Saturation field of competing exchange on the star lattice with centred triangles, J = (0.8, −1, 1)

Spins 1/2 sit on the infinite star lattice with centred triangles. Its 2D cell has eight sites (A1 to A6, B1, B2), and A6(0,−1) is A6 shifted by (0,−1) cells. Each cell's 15 bonds form three symmetry classes:
class 1, J₁ = 0.8: A1–A2, A1–A3, A2–A3, A4–A5, A4–A6, A5–A6 (making triangles)
class 2, J₂ = −1: A1–A6(0,−1), A2–A4, A3–A5(−1,0) (making dimers)
class 3, J₃ = 1: A1–B1, A2–B1, A3–B1, A4–B2, A5–B2, A6–B2 (spokes, making three-arm stars)
H = Σ J Sᵢ·Sⱼ − h Σ Sᶻᵢ counts each bond once, with ħ = 1. Bound h*, the least h at which the fully polarized state is a ground state.

Bounds are rounded outwards (lower ones down, upper ones up), and a tiny safety margin can shift even round values. Gaps come from the printed bounds.

Let p₁, p₂, p₃ average the singlet projector Π = 1/4 − S·S by class, and n average ν = 1/2 − Sᶻ. A cell's energy exceeds the polarized state's by −4.8 p₁ + 3p₂ − 6p₃ + 8hn. Since 0 ≤ Πᵢⱼ ≤ νᵢ + νⱼ, and the antiferromagnetic couplings sum to 2.6 at A1 and 3 at B1, h* ≤ 3.

Give a magnon, or one flipped spin, the amplitudes u = −1, −1, −1, −1, −1, −1, 3, 3 on A1, A2, A3, A4, A5, A6, B1, B2 in every cell. A bond's Π is then (Δu)²/2, and by class Σ(Δu)² is 0, 0 and 6 × 4² = 96. So h* ≥ 96/(2 × 24) = 2.

A search for compact bound states of two, three or four magnons found none that beats one magnon.

Spread the coefficients of −4.8 p₁ + 3p₂ − 6p₃ + 8hn over a cluster to make an operator W, perhaps with added terms whose weights cancel over equivalent places. If W ≥ 0, then summing its symmetry copies shows that no state lies below the polarized one, so h* ≤ h. Here is one of 9 clusters tried with tuned weights, the best trade-off of bound and simplicity in its size range:
I, A1 with its four neighbours: A1, B1, A6(0,−1), A2, A3
The table has the best h at which a search by Newton's method certified each, to 0.001, with the number of free weights in brackets.
cluster | sites | equal weights | tuned weights | added pair terms | added three-site terms | gap relative to 2.000 | seconds
I | 5 | 2.267 | 2.001 (4) | 2.001 (8) | 2.001 (13) | 0.050% | 0.3

At h = 2.01, number the sites of I from 1 to 5 and share out these weights evenly:
Π, class 1, total −4.8: −3.2 over 1–4, 1–5; −1.6 over 4–5
Π, class 2, total 3: 3 over 1–3
Π, class 3, total −6: −2.1 over 1–2; −3.9 over 2–4, 2–5
ν, A sites, total 12.06: 4.26 over 1; 0 over 3; 7.8 over 4, 5
ν, B sites, total 4.02: 4.02 over 2
With 1 to 5 flipped spins, W's lowest levels are 0.018, 0.76, 3.1, 8.1, 16. Interval Cholesky factorization proves W ≥ 0.018 outside the polarized state, where it vanishes, so h* ≤ 2.01. The table's 2.001 comes from a separate certificate at that h, with the weights tuned to seven decimals.

The best upper bound is the table's entry for I with tuned weights, whose certificate isn't printed. So 2.000 ≤ h* ≤ 2.001. The two sides are only 0.001 apart.